Temple's bound for H₆⁵⁺ as a piece of the face-centred cubic lattice

Nuclei 1–6, each of charge 1, are fixed at (0,1,1), (1,1,0), (2,0,0), (2,2,0), (3,1,0) and (4,1,1), in units of 1.2/√2. An electron in ℝ³, at distances r₁, …, r₆ from them, has H = −½Δ − 1/r₁ − … − 1/r₆ in atomic units. We enclose its ground energy E from a trial function's mean ⟨H⟩ and variance σ².

Bounds are rounded outwards (lower ones down, upper ones up), and gaps come from the printed numbers. Each basis's ⟨H⟩ and Eckart's numerator are rounded up, and ρ and Eckart's denominator down.

The point group C₂v makes the sites within {1,6}, {2,5} and {3,4} equivalent. The distances, which the sums use unrounded, are
site | to 1 | to 2 | to 3 | to 4 | to 5 | to 6 | others' charge/distance, summed | ⟨H⟩ in its 1s orbital
1 | 0 | 1.2 | 2.08 | 2.08 | 2.68 | 3.39 | 2.46 | −2.74
2 | 1.2 | 0 | 1.2 | 1.2 | 1.70 | 2.68 | 3.46 | −3.40
3 | 2.08 | 1.2 | 0 | 1.70 | 1.2 | 2.08 | 3.22 | −3.29

The ground state has no node, so the group leaves it unchanged, and all trial functions below are invariant too. If ρ is at most the next level of that symmetry, then ⟨(H−E)(H−ρ)⟩ ≥ 0, so E ≥ ⟨H⟩ − σ²/(ρ − ⟨H⟩) once ⟨H⟩ < ρ. Birman–Schwinger with N Sturmian shells on each of the 6 sites and a bounded tail certifies these floors under the first three such levels:
N | lowest | second | third | time
2 | −4.57 | −3.66 | −3.18 | 20 ms
4 | −4.17 | −2.69 | −2.31 | 10 ms
6 | −4.14 | −2.61 | −2.24 | 40 ms
8 | −4.13 | −2.60 | −2.23 | 90 ms
12 | −4.13 | −2.59 | −2.23 | 1.6 s
13 | −4.127 | −2.587 | −2.226 | 2.3 s
So take ρ = −2.59.

As a first trial function u, add up
e^(−rᵢ²) + e^(−6rᵢ²) for i = 1,6;
10e^(−rᵢ²) + 5e^(−6rᵢ²) for i = 2,5;
7e^(−rᵢ²) + 4e^(−6rᵢ²) for i = 3,4.
With T = −½Δ and V = T − H, normalized u has ⟨T⟩ = 1.13, ⟨V⟩ = 5.19, ‖Tu‖² = 3.177, 2⟨Tu,Vu⟩ = 15.320 and ⟨V²⟩ = 29.512. So ⟨H⟩ is in [−4.07, −4.06] and σ² = ‖Hu‖² − ⟨H⟩² ≈ 3.177 − 15.320 + 29.512 − 16.520, from unrounded integrals, is at most 0.850, which gives E ≥ −4.07 − 0.850/1.47 ≥ −4.65.

Now give each site Gaussians with exponents 0.05×2.5ʲ, j = 0–31 for s, 1–10 for p, 1–6 for d and 2–4 for f, and keep their combinations of that symmetry; the interval integrals take 7.4 s. Temple uses the Ritz vector, and Lehmann's bound is Temple's maximized over the basis, which grows in j or in angular momentum, whichever gives the smaller σ². The split is the percentage of σ² within 0.08 of a site, from 0.08 to 0.8, and beyond 0.8 (uncertified).
basis | size | ⟨H⟩ | σ² ≤ | split | Temple | Lehmann | its gap/(−E)
s, j≤3 | 12 | −4.014 | 1.22 | 34/51/15 | −4.88 | −4.77 | 18%
s, j≤6 | 21 | −4.075 | 0.633 | 63/28/9 | −4.51 | −4.45 | 9.1%
s, j≤10 | 33 | −4.076 | 0.262 | 32/46/22 | −4.26 | −4.24 | 4.0%
sp, j≤10 | 93 | −4.1239 | 0.0936 | 88/9/3 | −4.185 | −4.181 | 1.4%
sp, j≤15 | 108 | −4.1239 | 0.0203 | 46/39/15 | −4.138 | −4.135 | 0.27%
spd, j≤15 | 162 | −4.12504 | 0.00917 | 96/3/1 | −4.1311 | −4.1308 | 0.14%
spd, j≤20 | 177 | −4.125046 | 0.00133 | 68/23/9 | −4.12592 | −4.12583 | 0.019%
spd, j≤25 | 192 | −4.125046 | 0.000563 | 24/54/22 | −4.12542 | −4.12533 | 0.0069%
spdf, j≤25 | 228 | −4.1250623 | 0.000159 | 58/29/13 | −4.125166 | −4.125163 | 0.0024%
spdf, j≤31 | 246 | −4.1250623 | 7.56×10⁻⁵ | 11/61/28 | −4.125112 | −4.125109 | 0.0011%
In the last row Temple's bound is 7.56×10⁻⁵/1.54 ≈ 4.9×10⁻⁵ under ⟨H⟩, and beats the Sturmian floor −4.127.

Raising the top exponent from 46566 to 4.5×10⁶ divides σ² by 6.9 and lifts Temple's bound by 0.0052, while the unrounded ⟨H⟩ moves by 7×10⁻⁹. A missing cusp costs variance in proportion to (charge × ψ)² at the site. The best ψ has |ψ| = 0.14 at {1,6}, |ψ| = 0.53 at {2,5} and |ψ| = 0.47 at {3,4}, which, counting every site, predicts shares of 4%, 54% and 42%; within 0.08 of the sites, the row spd, j≤15 has 4%, 54% and 42%.

Leaving out some of the 246 functions moves the two unrounded bounds as follows:
left out | ⟨H⟩ rises by | Lehmann falls by
j>10 | 6.6×10⁻⁶ | 0.051
exponents up to 0.125 | 4.9×10⁻⁷ | 1.8×10⁻⁶
p | 0.0010 | 0.0089
d | 0.00059 | 0.0028
f | 1.6×10⁻⁵ | 0.00016
those on {1,6} | 0.0014 | 0.0011
those on {2,5} | 0.022 | 0.23
those on {3,4} | 0.013 | 0.031

With ρ = −3.66 from N = 2, Temple's last gap would be 0.00016 in place of 4.9×10⁻⁵. Ignoring symmetry, ρ couldn't exceed the first excited level, about −3.197 (uncertified), which would widen the gap at least 1.6-fold. Lehmann's method with two levels under ρ = −2.23 gives E ≥ −4.125100. Its floor for the second level of this symmetry, with the second Ritz value, puts that level in [−2.58497, −2.58480], which is [1.54009, 1.54030] above E. By Eckart's inequality, at most (⟨H⟩ − E)/(ρ − E) ≤ 3.8×10⁻⁵/1.53 ≤ 2.5×10⁻⁵ of the last Ritz vector's squared norm lies outside the true state. Altogether −4.1251 ≤ E ≤ −4.1250623.